Rydberg blockade on a king's graph with vacancies (15 atoms), at detuning Δ = 2

15 atoms sit on a square grid of spacing 1 (dots are empty):
  1  2  3  4  .
  .  5  6  .  7
  8  9  . 10 11
  . 12 13 14 15
A radius of 1.6 blockades 30 pairs. No such pair may be doubly excited. In units of half the Rabi frequency, H = −Σ σˣᵢ − Δk on the allowed configurations, where k counts excited atoms and Δ = 2. Bound the lowest energy E₀.

Bounds, including those on Hψ/ψ, ⟨k⟩ and the cliques' levels, are rounded outwards (lower ones down, upper ones up). Widths come from the printed bounds.

Keeping the blockade only inside the cliques {1}, {2,3,5,6}, {4,7}, {8}, {9,12,13}, {10,11,14,15} enlarges the space, which can only lower the energy. Each clique is then a superatom whose drive grows as √size, with lowest level −(2 + √(4 + 4×4))/2 > −3.237, −(2 + √(4 + 4×3))/2 = −3, −(2 + √(4 + 4×2))/2 > −2.733 and −(2 + √(4 + 4×1))/2 > −2.415, so E₀ ≥ −2×3.237 − 3 − 2.733 − 2×2.415 = −17.037.

Off-diagonal elements are ≤ 0, so E₀ ≥ min Hψ/ψ for any ψ > 0 (Barta). The N(k) configurations with k excitations leave at most F(k) atoms free to be excited. Take ψ = 1.15ᵏ. Then Hψ/ψ (last column) is lowest for an excited set that leaves the most free:
k | N | such a set | its free atoms | F | −k/1.15 − 2k − 1.15F ≥
0 | 1 | {} | {1…15} | 15 | −17.25
1 | 15 | {1} | {3,4,6…15} | 12 | −16.67
2 | 75 | {1,3} | {7…15} | 9 | −16.09
3 | 150 | {1,3,7} | {8,9,12,13,14,15} | 6 | −15.51
4 | 115 | {1,3,7,15} | {8,9,12,13} | 4 | −16.08
5 | 26 | {1,7,8,13,15} | {3,6} | 2 | −16.65
6 | 2 | {1,3,7,8,13,15} | {} | 0 | −17.22
So this ψ gives E₀ ≥ −17.25. From above, ψ = 3.5ᵏ weights the rows by N×12.25ᵏ, mostly k = 3 (1.6%), k = 4 (15.4%), k = 5 (42.7%) and k = 6 (40.2%). The unrounded weights give ⟨k⟩ ≥ 5.213, so E₀ ≤ −(2 + 2/3.5)⟨k⟩ ≤ −13.40.

Now let ψ be any function of k. Barta gives E₀ ≥ −16.43 if every ratio r(k) = ψ(k+1)/ψ(k) has F(k)r(k) ≤ 16.43 − 2k − k/r(k−1). Rounding each down:
  r(0) = 16.43/15 → 1.095
  r(1) = (16.43 − 2 − 1/1.095)/12 → 1.126
  r(2) = (16.43 − 4 − 2/1.126)/9 → 1.183
  r(3) = (16.43 − 6 − 3/1.183)/6 → 1.315
  r(4) = (16.43 − 8 − 4/1.315)/4 → 1.347
  r(5) = (16.43 − 10 − 5/1.347)/2 → 1.359
and finally 16.43 − 12 − 6/1.359 ≈ 0.015 ≥ 0. This is a tridiagonal eigenproblem with squared off-diagonals (k+1)F(k) = 15, 24, 27, 24, 20, 12. Rayleigh's upper bound replaces F(k) by its mean (k+1)N(k+1)/N(k), giving 15, 2²×75/15 ≈ 20.0, 3²×150/75 ≈ 18.0, 4²×115/150 ≈ 12.3, 5²×26/115 ≈ 5.65, 6²×2/26 ≈ 2.77.

Or each excited atom brings its own factor:
atoms | neighbours | factor | true occupation ≈
1 | 1: {2,5} | 1.75 | 0.84
4 | 4: {3,6,7} | 0.77 | 0.01
7 | 7: {4,10,11} | 1.75 | 0.83
8 | 8: {5,9,12} | 1.77 | 0.84
12 | 12: {8,9,13} | 0.51 | 0.004
15 | 15: {10,11,14} | 1.66 | 0.83
2 | 2: {1,3,5,6} | 0.62 | 0.004
3 | 3: {2,4,5,6} | 1.24 | 0.39
11 | 11: {7,10,14,15} | 0.62 | 0.004
13 | 13: {9,10,12,14} | 1.77 | 0.83
14 | 14: {10,11,13,15} | 0.56 | 0.004
9 | 9: {5,6,8,12,13} | 0.51 | 0.002
5 | 5: {1,2,3,6,8,9} | 0.45 | 0.0002
6 | 6: {2,3,4,5,9,10} | 1.24 | 0.38
10 | 10: {6,7,11,13,14,15} | 0.45 | 0.0001
Of the 384 configurations, none is worse than the first of these three:
  {4,5,10,12} excited, none free: −8 − 1/0.77 − 2/0.45 − 1/0.51 ≥ −15.704
  {1,6,7,12,14} excited, none free: −10 − 2/1.75 − 1/1.24 − 1/0.51 − 1/0.56 ≥ −15.696
  {1,3,7,12,14} excited, none free: −10 − 2/1.75 − 1/1.24 − 1/0.51 − 1/0.56 ≥ −15.696
So E₀ ≥ −15.704, against −17.25 with one factor.

Barta's and Rayleigh's bounds, each optimized separately, with parameters counted after symmetry and widths relative to the 2.8595 that driving provably gains below −12:
  ψ(k), from the two tridiagonal eigenvalues (6 parameters): [−16.4259, −13.5532], 100%
  a factor per excited atom (15 parameters): [−15.6789, −14.8554], 29%
  × a function of k (20 parameters): [−15.1953, −14.8565], 12%
  × a factor per free atom (33 parameters, 0.2 s): [−14.8905, −14.8593], 1.1%
  × pair factors at distance 2 in the blockade graph (60 parameters, 0.3 s): [−14.8802, −14.8593], 0.73%
  eigenvector (all 384 configurations): [−14.8596, −14.8595]

Eigenvectors also give E₀ ≥ −13.6405 at Δ = 1.75 and −16.122 at 2.25. By concavity in Δ, the ground state's ⟨k⟩ lies between 4(14.8595 − 13.6405) = 4.876 and 4(16.122 − 14.8595) = 5.05.